Bounds on the spin states of ions of spin 1 and 3/2 joined by a ligand at 120°

The cluster has seven orbitals and nine electrons, with model parameters in eV:
- ion A: orbitals d₁ and d₂ at ε = −7; U = 6, J = 1
- ligand L: orbitals x and y at ε = −6; U = 3, J = 0.6
- ion B: orbitals d₁, d₂ and d₃ at ε = −11; U = 6, J = 1
Each atom has Σ εᵢnᵢ + U Σ nᵢ↑nᵢ↓, plus Kanamori's (U − 5J/2)nᵢnⱼ − 2J Sᵢ·Sⱼ + J(c†ᵢ↑c†ᵢ↓cⱼ↓cⱼ↑ + h.c.) for each pair of its orbitals. The hopping −t Σσ (c†ᵢσ cⱼσ + h.c.) has t = 0.69 for A(d₁)–L(x); t = −0.69 for B(d₁)–L(x); t = 0.4 for A(d₁)–L(y) and B(d₁)–L(y).

E(S) is this finite model's lowest energy with total spin S, measured from −47 eV, the rounded minimum without hopping. Which spin is lowest, and how much of the Hilbert space does a proof need?

Bounds are rounded outwards (lower ones down, upper ones up, after a tiny safety margin that can shift even round values). Differences and percentages come from the printed numbers.

Write n(s) for an atom with n electrons and spin s. The atomic multiplets used below are
- A: 1(1/2) at −7; 2(1) at −11; 2(0) at −9; 3(1/2) at −8
- L: 2(1) at −10.8; 2(0) at −9.6 and −8.4; 3(1/2) at −12; 4(0) at −12
- B: 2(1) at −19; 3(3/2) at −24; 3(1/2) at −21; 4(1) at −21; 4(0) at −19

Sort the states of spin S into classes by the multiplet on each atom. If a state's parts have lengths xₖ, then ⟨H⟩ ≥ Σ fₖxₖ² − 2Σ τₖₗxₖxₗ, where fₖ is class k's atomic energy and τₖₗ, for l < k, is the norm of the hopping between two classes. So this comparison matrix's lowest eigenvalue bounds E(S) from below. H also conserves the parity of the electron count in each of {A(d₁), L(x), L(y), B(d₁)}, A(d₂), B(d₂) and B(d₃), so each parity sector can have its own matrix, and E(S) is at least the least of their bounds. Numerically a lowest state lies in (even, odd, odd, odd) for S = 1/2, 3/2 and 5/2. There the matrix has 19 classes for S = 1/2, 14 classes for S = 3/2 and four classes for S = 5/2, of which the table lists the main ones.

class | A L B | f | τ to earlier rows, S = 1/2 | τ to earlier rows, S = 3/2 | τ to earlier rows, S = 5/2 | x² at the bound, S = 1/2 | true weight
1 | 2(1) 4(0) 3(3/2) | 0 | – | – | – | 0.856 | 0.888
2 | 2(0) 4(0) 3(3/2) | 2 | no such state | – | no such state | – | –
3 | 2(1) 3(1/2) 4(1) | 3 | 0.798 to 1 | 0.798 to 1 | 0.798 to 1 | 0.072 | 0.055
4 | 2(1) 4(0) 3(1/2) | 3 | 0.798 to 3 | 0.798 to 3 | no such state | 0.005 | <10⁻⁵
5 | 3(1/2) 3(1/2) 3(3/2) | 3 | 0.798 to 1 | 0.798 to 1, 0.798 to 2 | 0.798 to 1 | 0.059 | 0.055
6 | 2(0) 3(1/2) 4(1) | 5 | – | 0.798 to 2 | no such state | 0.0003 | 0.00002
7 | 2(0) 4(0) 3(1/2) | 5 | 0.798 to 6 | no such state | no such state | 0.00004 | <10⁻⁵
8 | 2(1) 3(1/2) 4(0) | 5 | 0.798 to 4 | 0.798 to 4 | no such state | 0.0001 | <10⁻⁵
9 | 3(1/2) 3(1/2) 3(1/2) | 6 | 0.798 to 4, 0.798 to 7 | 0.798 to 4 | no such state | 0.0006 | 0.00002
10 | 1(1/2) 4(0) 4(1) | 7 | 0.977 to 3, 0.564 to 6 | 0.977 to 3, 0.564 to 6 | no such state | 0.001 | 0.0002
11 | 3(1/2) 2(1) 4(1) | 7.2 | 0.798 to 3, 0.460 to 5, 0.691 to 6, 0.798 to 9 | 0.798 to 3, 0.798 to 5, 0.691 to 6, 0.651 to 9 | 0.798 to 3, 0.798 to 5 | 0.002 | 0.0006
12 | 3(1/2) 4(0) 2(1) | 8 | 0.921 to 5, 0.651 to 9 | 0.921 to 5, 0.651 to 9 | no such state | 0.0008 | 0.0002
13 | 3(1/2) 2(0) 4(1) | 8.4 | 0.691 to 3, 0.651 to 5, 0.399 to 6, 0.460 to 9 | 0.691 to 3, 0.651 to 5, 0.399 to 6, 0.460 to 9 | no such state | 0.002 | 0.001
14 | 3(1/2) 2(0) 4(1) | 9.6 | 0.691 to 3, 0.651 to 5, 0.399 to 6, 0.460 to 9 | 0.691 to 3, 0.651 to 5, 0.399 to 6, 0.460 to 9 | no such state | 0.001 | 0.0003
the rest | … | … | … | … | … | 0.00003 | <0.0001

With their entries unrounded, the whole matrices' lowest eigenvalues are at least −0.4399, −0.4685 and −0.3943. Next, keep all states below a cut in f. Alone they give an upper bound. Keeping their coupling to the rest, whose own block is replaced by floors from its comparison matrix, gives a lower bound. For S = 1/2 the cuts keep 1, 1, 57 and 235 of 490 states. The last row is a verified diagonalization, and the others took 1.5 s in all.

method | E(1/2) | E(3/2) | E(5/2)
classes by charge alone | ≥ −0.7968 | ≥ −0.7966 | ≥ −0.4009
classes by multiplet | ≥ −0.4688 | ≥ −0.5190 | ≥ −0.4009
classes by multiplet and parity | ≥ −0.4399 | ≥ −0.4685 | ≥ −0.3943
cut at 1 eV | [−0.440, 0.001] | [−0.469, 0.001] | [−0.395, 0.001]
cut at 3 eV | [−0.440, 0.001] | [−0.469, 0.001] | [−0.395, 0.001]
cut at 6 eV | [−0.4143, −0.3767] | [−0.3947, −0.3767] | [−0.3900, −0.3767]
cut at 10 eV | [−0.3967, −0.3966] | [−0.3942, −0.3941] | [−0.3900, −0.3899]
all states | [−0.39664, −0.39663] | [−0.39416, −0.39415] | [−0.38999, −0.38998]

For S = 1/2 the multiplet bound in the sector shown misses the last row's upper end by 0.04327 eV, or 11% of |E(1/2)|, which measures the gain from hopping. Making the true state's couplings between classes all negative changes nothing, so the slack comes from its parts not attaining the norms and floors. The ground state is a doublet, and the quartet is 2.47 to 2.49 meV higher. Given its upper bound, the rows down to the cut at 6 eV already exclude the other spins shown. Comparing the bounds by multiplet and parity with each other would wrongly favour S = 3/2. Successive intervals from S = 1/2 are in the ratio 1 : 1.68, where a Heisenberg coupling gives 1 : 5/3 and pure double exchange gives equal ones.

With every hopping scaled, the bound by multiplet and parity and a numerical eigenvector give these brackets.

factor | E(1/2) | E(3/2) | E(5/2) | width/|E(1/2)|
0.25 | [−0.02657, −0.02637] | [−0.02670, −0.02636] | [−0.02637, −0.02634] | 0.76%
0.5 | [−0.1071, −0.1040] | [−0.1090, −0.1038] | [−0.10393, −0.10357] | 3.0%
1.5 | [−1.029, −0.835] | [−1.136, −0.826] | [−0.826, −0.809] | 23%
2 | [−1.894, −1.383] | [−2.085, −1.360] | [−1.354, −1.320] | 37%